Rydberg blockade on a 21-site patch of the square lattice, at detuning Δ = 0.5

21 atoms sit on a square grid of spacing 1 (dots are empty):
  .  .  1  2  .
  3  4  .  5  .
  .  6  7  8  .
  9 10 11 12 13
  . 14 15 16  .
 17 18  . 19  .
  .  . 20 21  .
A radius of 1.6 blockades 46 pairs. No such pair may be doubly excited. In units of half the Rabi frequency, H = −Σ σˣᵢ − Δk on the allowed configurations, where k counts excited atoms and Δ = 0.5. Bound the lowest energy E₀.

Bounds, including those on Hψ/ψ, ⟨k⟩ and the cliques' levels, are rounded outwards (lower ones down, upper ones up). Widths come from the printed bounds.

Keeping the blockade only inside the cliques {1,2,5}, {3}, {4,6,7}, {8,13}, {9,10,14}, {11,12,15,16}, {17,18}, {19,20,21} enlarges the space, which can only lower the energy. Each clique is then a superatom whose drive grows as √size, with lowest level −(0.5 + √(0.25 + 4×4))/2 > −2.266, −(0.5 + √(0.25 + 4×3))/2 = −2, −(0.5 + √(0.25 + 4×2))/2 > −1.687 and −(0.5 + √(0.25 + 4×1))/2 > −1.281, so E₀ ≥ −2.266 − 4×2 − 2×1.687 − 1.281 = −14.921.

Off-diagonal elements are ≤ 0, so E₀ ≥ min Hψ/ψ for any ψ > 0 (Barta). The N(k) configurations with k excitations leave at most F(k) atoms free to be excited. Take ψ = 0.72ᵏ. Then Hψ/ψ (last column) is lowest for an excited set that leaves the most free:
k | N | such a set | its free atoms | F | −k/0.72 − 0.5k − 0.72F ≥
0 | 1 | {} | {1…21} | 21 | −15.12
1 | 21 | {2} | {3,4,6…21} | 18 | −14.85
2 | 164 | {1,3} | {7…21} | 15 | −14.58
3 | 618 | {3,9,17} | {1,2,5,7,8,11,12,13,15,16,19,20,21} | 13 | −15.03
4 | 1201 | {1,3,9,17} | {7,8,11,12,13,15,16,19,20,21} | 10 | −14.76
5 | 1178 | {1,3,9,17,20} | {7,8,11,12,13,15,16} | 7 | −14.49
6 | 530 | {1,3,7,9,13,17} | {15,19,20,21} | 4 | −14.22
7 | 95 | {1,3,7,9,13,15,17} | {20,21} | 2 | −14.67
8 | 4 | {1,3,7,9,13,15,17,20} | {} | 0 | −15.12
So this ψ gives E₀ ≥ −15.12. From above, ψ = 0.65ᵏ weights the rows by N×0.4225ᵏ ≈ 1, 8.87, 29.3, 46.6, 38.3, 15.9, 3.01, 0.228, 0.00406. The unrounded weights give ⟨k⟩ ≥ 3.209, so E₀ ≤ −(0.5 + 2/0.65)⟨k⟩ ≤ −11.47.

Now let ψ be any function of k. Barta gives E₀ ≥ −14.64 if every ratio r(k) = ψ(k+1)/ψ(k) has F(k)r(k) ≤ 14.64 − 0.5k − k/r(k−1). Rounding each down:
  r(0) = 14.64/21 → 0.697
  r(1) = (14.64 − 0.5 − 1/0.697)/18 → 0.705
  r(2) = (14.64 − 1 − 2/0.705)/15 → 0.72
  r(3) = (14.64 − 1.5 − 3/0.72)/13 → 0.69
  r(4) = (14.64 − 2 − 4/0.69)/10 → 0.684
  r(5) = (14.64 − 2.5 − 5/0.684)/7 → 0.69
  r(6) = (14.64 − 3 − 6/0.69)/4 → 0.736
  r(7) = (14.64 − 3.5 − 7/0.736)/2 → 0.814
and finally 14.64 − 4 − 8/0.814 ≈ 0.81 ≥ 0. This is a tridiagonal eigenproblem with squared off-diagonals (k+1)F(k) = 21, 36, 45, 52, 50, 42, 28, 16. Rayleigh's upper bound replaces F(k) by its mean (k+1)N(k+1)/N(k), giving 21, 2²×164/21 ≈ 31.2, 3²×618/164 ≈ 33.9, 4²×1201/618 ≈ 31.1, 5²×1178/1201 ≈ 24.5, 6²×530/1178 ≈ 16.2, 7²×95/530 ≈ 8.78, 8²×4/95 ≈ 2.69.

Or each excited atom brings its own factor:
atoms | neighbours | factor | true occupation ≈
2, 21 | 2: {1,5} | 0.71 | 0.28
3, 17 | 3: {4,6} | 0.8 | 0.45
1, 20 | 1: {2,4,5} | 0.71 | 0.18
9 | 9: {6,10,14} | 0.93 | 0.46
13 | 13: {8,12,16} | 0.93 | 0.34
4, 18 | 4: {1,3,6,7} | 0.74 | 0.10
5, 19 | 5: {1,2,7,8} | 0.57 | 0.08
8, 16 | 8: {5,7,11,12,13} | 0.62 | 0.10
6, 14 | 6: {3,4,7,9,10,11} | 0.4 | 0.02
10 | 10: {6,7,9,11,14,15} | 0.57 | 0.06
12 | 12: {7,8,11,13,15,16} | 0.33 | 0.04
7, 15 | 7: {4,5,6,8,10,11,12} | 0.8 | 0.18
11 | 11: {6,7,8,10,12,14,15,16} | 0.47 | 0.10
Of the 3812 configurations, none is worse than the first of these three:
  {2,6,8,14,16,21} excited, none free: −3 − 2/0.71 − 2/0.4 − 2/0.62 ≥ −14.043
  {2,6,8,14,16,20} excited, none free: −3 − 2/0.71 − 2/0.4 − 2/0.62 ≥ −14.043
  {1,6,8,14,16,20} excited, none free: −3 − 2/0.71 − 2/0.4 − 2/0.62 ≥ −14.043
So E₀ ≥ −14.043, against −15.12 with one factor.

Barta's and Rayleigh's bounds, each optimized separately, with parameters counted after symmetry and widths relative to the 8.0109 that driving provably gains below −4:
  ψ(k), from the two tridiagonal eigenvalues (8 parameters): [−14.6326, −11.5164], 39%
  a factor per excited atom (13 parameters, 0.1 s): [−13.9631, −11.9466], 25%
  × a function of k (20 parameters, 0.2 s): [−13.2817, −11.9570], 17%
  × a factor per free atom (31 parameters, 0.5 s): [−12.3525, −12.0046], 4.3%
  × pair factors at distance 2 in the blockade graph (63 parameters, 2 s): [−12.1899, −12.0071], 2.3%
  eigenvector (all 3812 configurations): [−12.0110, −12.0109]

Elsewhere ψ(k) gives [−4.53, −4.18] at Δ = −4, [−12.61, −10.01] at Δ = 0, [−22.35, −18.26] at Δ = 2 and [−160.80, −160.13] at Δ = 20. For large Δ the ends approach −8Δ − 16/Δ and −8Δ − 2.69/Δ.